Low levels of a Cornell potential with a Gaussian contact term for bottom–charm mesons, bounded by tangent power laws

In the continuum in three dimensions, H = −0.4∇² + V(r), in GeV and GeV⁻¹, for a reduced mass of 1.25, with V(r) = −0.5/r + 0.18r + 0.2e^(−r²). A level (n,ℓ) has n radial nodes and angular momentum ℓ. Bound (0,0), (0,1), (1,0), (1,1), (0,3), (2,0), (1,2), (1,3) and (3,0), with errors relative to each level's kinetic energy.

Bounds are rounded outwards (lower ones down, upper ones up). Errors and gaps come from the printed numbers.

Here V′ = 0.5/r² + 0.18 − 0.4r e^(−r²) is positive, and V″ = 0.4(2r² − 1)e^(−r²) − 1/r³. If V is a convex function of h(r), each tangent c + a h lies below V and bounds every level from below, by min–max. Concavity gives upper bounds. Any contact radius t is valid. The tables round the best t, and give the tangent's a and c, the level in the potential a h, and the bound that results. Errors are measured from the middle of the node count's intervals, in the last table.

For h = r², rV″ − V′ = −1.5/r² − 0.18 + 0.8r³e^(−r²) is negative, so V is concave in h. Then a = 0.25/t³ + 0.09/t − 0.2e^(−t²) and c = 0.03(3t² − 25)/t + 0.2(1 + t²)e^(−t²). The oscillator gives E ≤ c + M√(0.4a), with M = 4n + 2ℓ + 3. This is best where t³V′ = 0.5t + 0.18t³ − 0.4t⁴e^(−t²) equals 0.2M².
level | M | t | a | c | level of a h | upper | error
(0,0) | 3 | 1.81 | 0.08433 | −0.2192 | 0.5510 | 0.332 | 39%
(0,1) | 5 | 2.7 | 0.04590 | −0.0336 | 0.6775 | 0.644 | 17%
(1,0) | 7 | 3.5 | 0.031544 | 0.10073 | 0.78630 | 0.888 | 37%
(1,1) | 9 | 4.3 | 0.024075 | 0.2126 | 0.8832 | 1.096 | 24%
(0,3) | 9 | 4.3 | 0.024075 | 0.2126 | 0.8832 | 1.096 | 8.0%
(2,0) | 11 | 4.9 | 0.020492 | 0.2879 | 0.9959 | 1.284 | 33%
(1,2) | 11 | 4.9 | 0.020492 | 0.2879 | 0.9959 | 1.284 | 19%
(1,3) | 13 | 5.6 | 0.017495 | 0.3701 | 1.0875 | 1.458 | 15%
(3,0) | 15 | 6.2 | 0.015565 | 0.4370 | 1.1836 | 1.621 | 30%

For h = −1/r^(3/2), rV″ + 5V′/2 = 0.25/r² + 0.45 + (0.8r³ − 1.4r)e^(−r²) is positive, so V is convex in h. Then a = √t (25 + 9t² − 20t³e^(−t²))/75 and c = (9t² − 5)/(30t) − (4t² − 3)e^(−t²)/15. By scaling, E ≥ c + 0.4ε(2.5a)⁴, where ε is a node-count bound for −∇² − 1/r^(3/2).
level | ε | t | a | c | level of a h | lower | error
(0,0) | −0.29863 | 1.04 | 0.3686 | 0.1218 | −0.0861 | 0.035 | 53%
(0,1) | −0.0026538 | 2.1 | 1.20643 | 0.53877 | −0.08784 | 0.450 | 41%
(1,0) | −0.011156 | 1.76 | 0.84825 | 0.4050 | −0.0902 | 0.314 | 105%
(1,1) | −0.00043492 | 2.7 | 1.9793 | 0.7471 | −0.1043 | 0.642 | 80%
(0,3) | −0.000032362 | 3.8 | 4.028 | 1.0961 | −0.1331 | 0.963 | 22%
(2,0) | −0.0014003 | 2.3 | 1.4434 | 0.6114 | −0.0950 | 0.516 | 121%
(1,2) | −0.000055882 | 3.6 | 3.583 | 1.0337 | −0.1439 | 0.889 | 63%
(1,3) | −0.000012278 | 4.3 | 5.292 | 1.2512 | −0.1505 | 1.100 | 52%
(3,0) | −0.00030303 | 2.9 | 2.2838 | 0.8121 | −0.1288 | 0.683 | 130%

For h = r, V″ = 0.4(2r² − 1)e^(−r²) − 1/r³ is negative, so V is concave in h. Then a = 0.5/t² + 0.18 − 0.4t e^(−t²) and c = 0.2(1 + 2t²)e^(−t²) − 1/t. By scaling, E ≤ c + 0.4ε(2.5a)^(2/3), where ε is a node-count bound for −∇² + r.
level | ε | t | a | c | level of a h | upper | error
(0,0) | 2.3382 | 1.68 | 0.3172 | −0.5162 | 0.8013 | 0.286 | 24%
(0,1) | 3.3613 | 2.6 | 0.25276 | −0.3812 | 0.9901 | 0.609 | 6.8%
(1,0) | 4.088 | 3.3 | 0.22589 | −0.3029 | 1.1172 | 0.815 | 19%
(1,1) | 4.8845 | 4 | 0.2112498 | −0.2500 | 1.2765 | 1.027 | 8.5%
(0,3) | 5.051 | 4.2 | 0.208345 | −0.23810 | 1.30793 | 1.0699 | 2.0%
(2,0) | 5.5206 | 4.6 | 0.20363 | −0.2174 | 1.4079 | 1.191 | 14%
(1,2) | 5.6298 | 4.7 | 0.202635 | −0.2128 | 1.4311 | 1.219 | 5.2%
(1,3) | 6.3322 | 5.3 | 0.19780 | −0.1887 | 1.5839 | 1.396 | 3.5%
(3,0) | 6.7868 | 5.7 | 0.19539 | −0.1754 | 1.6838 | 1.509 | 11%

A validated node count gives the true levels. They are shown with the gap between the best bounds above, the uncertified kinetic energy and mean radius, and the local power 1 + rV″/V′ there:
level | E between | envelope gap | ⟨T⟩ | ⟨r⟩ | power
(0,0) | 0.2070 and 0.2071 | 78% | 0.323 | 1.56 | 0.40
(0,1) | 0.5862 and 0.5863 | 48% | 0.333 | 2.61 | 0.48
(1,0) | 0.7376 and 0.7377 | 124% | 0.405 | 3.18 | 0.57
(1,1) | 0.9900 and 0.9901 | 89% | 0.434 | 3.99 | 0.70
(0,3) | 1.06103 and 1.06104 | 24% | 0.439 | 4.17 | 0.72
(2,0) | 1.1196 and 1.1197 | 136% | 0.497 | 4.49 | 0.76
(1,2) | 1.1937 and 1.1938 | 68% | 0.484 | 4.68 | 0.77
(1,3) | 1.3775 and 1.3776 | 56% | 0.533 | 5.31 | 0.82
(3,0) | 1.4427 and 1.4428 | 141% | 0.586 | 5.63 | 0.84

Of the eight steps between these levels in order of energy, the envelopes prove (0,0) < (0,1). Concavity in r² itself (Baumgartner–Grosse–Martin) puts (1,1) below (0,3) and (2,0) below (1,2), in fact by 0.071 and 0.074.